Counting the levels of a cored Dehnen halo

In the continuum in three dimensions, H = −½∇² + V(r) (ħ = 1, unit mass), with V(r) = −3(1 + 2r)/(1 + r)². For E = −0.15, −0.24 and −0.4, limit the number N(ℓ) of levels below E with angular momentum ℓ, and the total Σ(2ℓ + 1)N(ℓ).

Limits and their constants are rounded outwards to the digits shown (lower ones down, upper ones up), before being turned into whole counts. The tables' limits and the percentages come from the printed numbers.

In t = ln r, N(ℓ) counts the levels of −d²/dt² − q below −λ², where λ = ℓ + ½ and q = r²(E − V)/0.5. At E = −0.15, q = −0.3r²(−19 − 38r + r²)/(1 + r)², which peaks at r ≈ 20 and vanishes at 38.5. As q ≤ 103.14 ≤ 10.5², only ℓ ≤ 9 can count (Hardy). Each nodal interval needs its own share of ∫q₊^p dt, where q₊ = max(q, 0) (Bargmann for p = 1, otherwise Glaser–Martin–Grosse–Thirring):
∫q₊ dt ≈ 179.34, times 1/2, gives N ≤ 89.67/λ
∫q₊² dt ≈ 12832.4, times 3/16, gives N ≤ 2407/λ³
∫q₊⁴ dt ≈ 9.5289×10⁷, times 945/8192, gives N ≤ 11000000/λ⁷
∫√q₊ dt ≈ 25.709, times 2/π, gives N ≤ 16.37, as V is monotonic (Calogero–Cohn)
Solvable wells in t, with y ∝ r^b, give both limits. Morse's c + A(2y − y²) has ⌈(√A − √(λ² − c))/|b| − ½⌉ levels. A negative count means none. Interval arithmetic proves:
(a) Aimed at ℓ = 6, y = r/20 allows q ≥ −18 + 120(2y − y²), so N ≥ ⌈10.454 − √(λ² + 18)⌉.
(b) Aimed at ℓ = 0, y = (r/21)^(5/4) allows q ≥ −0.61 + 100(2y − y²), so N ≥ ⌈7.500 − 4√(λ² + 0.61)/5⌉.
(c) Aimed at ℓ = 0, y = r/20 allows q ≤ 110(2y − y²), so N ≤ ⌈9.989 − λ⌉.
The table has the three integral limits that depend on λ, which are to be rounded down, and the lettered ones, which are to be rounded up. Then come the range that all the limits prove, Calogero and Cohn's included, and the true N from a validated node count.
ℓ | p=1 | p=2 | p=4 | (a) | (b) | (c) | proved | N
0 | 179.4 | 19300 | 1410000000 | 6.18 | 6.75 | 9.49 | 7–10 | 8
1 | 59.8 | 714 | 644000 | 5.95 | 6.14 | 8.49 | 7–9 | 7
2 | 35.9 | 155 | 18100 | 5.52 | 5.40 | 7.49 | 6–8 | 7
3 | 25.7 | 56.2 | 1710 | 4.95 | 4.63 | 6.49 | 5–7 | 6
4 | 19.93 | 26.5 | 295 | 4.26 | 3.84 | 5.49 | 5–6 | 5
5 | 16.4 | 14.5 | 72.3 | 3.50 | 3.05 | 4.49 | 4–5 | 4
6 | 13.8 | 8.77 | 22.5 | 2.69 | 2.26 | 3.49 | 3–4 | 3
7 | 11.96 | 5.71 | 8.25 | 1.83 | 1.46 | 2.49 | 2–3 | 2
8 | 10.6 | 3.92 | 3.44 | 0.95 | 0.67 | 1.49 | 1–2 | 2
9 | 9.44 | 2.81 | 1.58 | 0.04 | −0.13 | 0.49 | 1 | 1
The total, 317, is bracketed by 7 + 21 + 30 + 35 + 45 + 44 + 39 + 30 + 17 + 19 = 287 and 10 + 27 + 40 + 49 + 54 + 55 + 52 + 45 + 34 + 19 = 385. For ℓ ≤ 9, Bargmann alone allows 1728, and all the integrals 803. Numerically, as λ rises from ½, N drops at λ ≈ 1.21, 2.65, 3.94, 5.15, 6.31, 7.44, 8.54 and 9.62. These have Σλ ≈ 44.86 and Σλ³ ≈ 2394, which are 50% and 99% of their Lieb–Thirring limits, 89.67 and 2407.

At E = −0.24, q = −0.24r²(−23 − 46r + 2r²)/(1 + r)², which peaks at r ≈ 12 and vanishes at 23.5. As q ≤ 58.76 ≤ 8.5², only ℓ ≤ 7 can count. The integrals are about 97.639, 3994.9, 9659300 and 18.526, so N ≤ 48.82/λ, 749.1/λ³, 1115000/λ⁷ and 11.80.
(a) Aimed at ℓ = 5, y = r/12 allows q ≥ −13.29 + 71(2y − y²), so N ≥ ⌈7.926 − √(λ² + 13.29)⌉.
(b) Aimed at ℓ = 0, y = (r/13)^(5/4) allows q ≥ −0.78 + 58(2y − y²), so N ≥ ⌈5.592 − 4√(λ² + 0.78)/5⌉.
(c) Aimed at ℓ = 0, y = r/12 allows q ≤ 60(2y − y²), so N ≤ ⌈7.246 − λ⌉.
ℓ | p=1 | p=2 | p=4 | (a) | (b) | (c) | proved | N
0 | 97.7 | 6000 | 143000000 | 4.24 | 4.78 | 6.75 | 5–7 | 6
1 | 32.6 | 222 | 65300 | 3.98 | 4.19 | 5.75 | 5–6 | 5
2 | 19.6 | 47.95 | 1830 | 3.50 | 3.47 | 4.75 | 4–5 | 4
3 | 13.95 | 17.5 | 174 | 2.87 | 2.70 | 3.75 | 3–4 | 4
4 | 10.9 | 8.23 | 29.9 | 2.13 | 1.92 | 2.75 | 3 | 3
5 | 8.88 | 4.51 | 7.33 | 1.32 | 1.13 | 1.75 | 2 | 2
6 | 7.52 | 2.73 | 2.28 | 0.47 | 0.34 | 0.75 | 1 | 1
7 | 6.51 | 1.78 | 0.84 | −0.42 | −0.45 | −0.25 | 0 | 0
The total, 131, is bracketed by 5 + 15 + 20 + 21 + 27 + 22 + 13 = 123 and 7 + 18 + 25 + 28 + 27 + 22 + 13 = 140.

At E = −0.4, q = −0.4r²(−13 − 26r + 2r²)/(1 + r)², which peaks at r ≈ 7.3 and vanishes at 13.5. As q ≤ 29.78 ≤ 5.5², only ℓ ≤ 4 can count. The integrals are about 46.552, 966.74, 601660 and 12.439, so N ≤ 23.28/λ, 181.3/λ³, 69410/λ⁷ and 7.92.
(a) Aimed at ℓ = 0, y = (r/7.3)^(5/4) allows q ≥ −1.26 + 31(2y − y²), so N ≥ ⌈3.954 − 4√(λ² + 1.26)/5⌉.
(b) Aimed at ℓ = 0, y = r/7.3 allows q ≤ 30(2y − y²), so N ≤ ⌈4.978 − λ⌉.
ℓ | p=1 | p=2 | p=4 | (a) | (b) | proved | N
0 | 46.6 | 1460 | 8890000 | 2.97 | 4.48 | 3–5 | 4
1 | 15.6 | 53.8 | 4070 | 2.45 | 3.48 | 3–4 | 3
2 | 9.32 | 11.7 | 114 | 1.76 | 2.48 | 2–3 | 2
3 | 6.66 | 4.23 | 10.8 | 1.01 | 1.48 | 2 | 2
4 | 5.18 | 1.99 | 1.86 | 0.24 | 0.48 | 1 | 1
The total, 46, is bracketed by 3 + 9 + 10 + 14 + 9 = 45 and 5 + 12 + 15 + 14 + 9 = 55.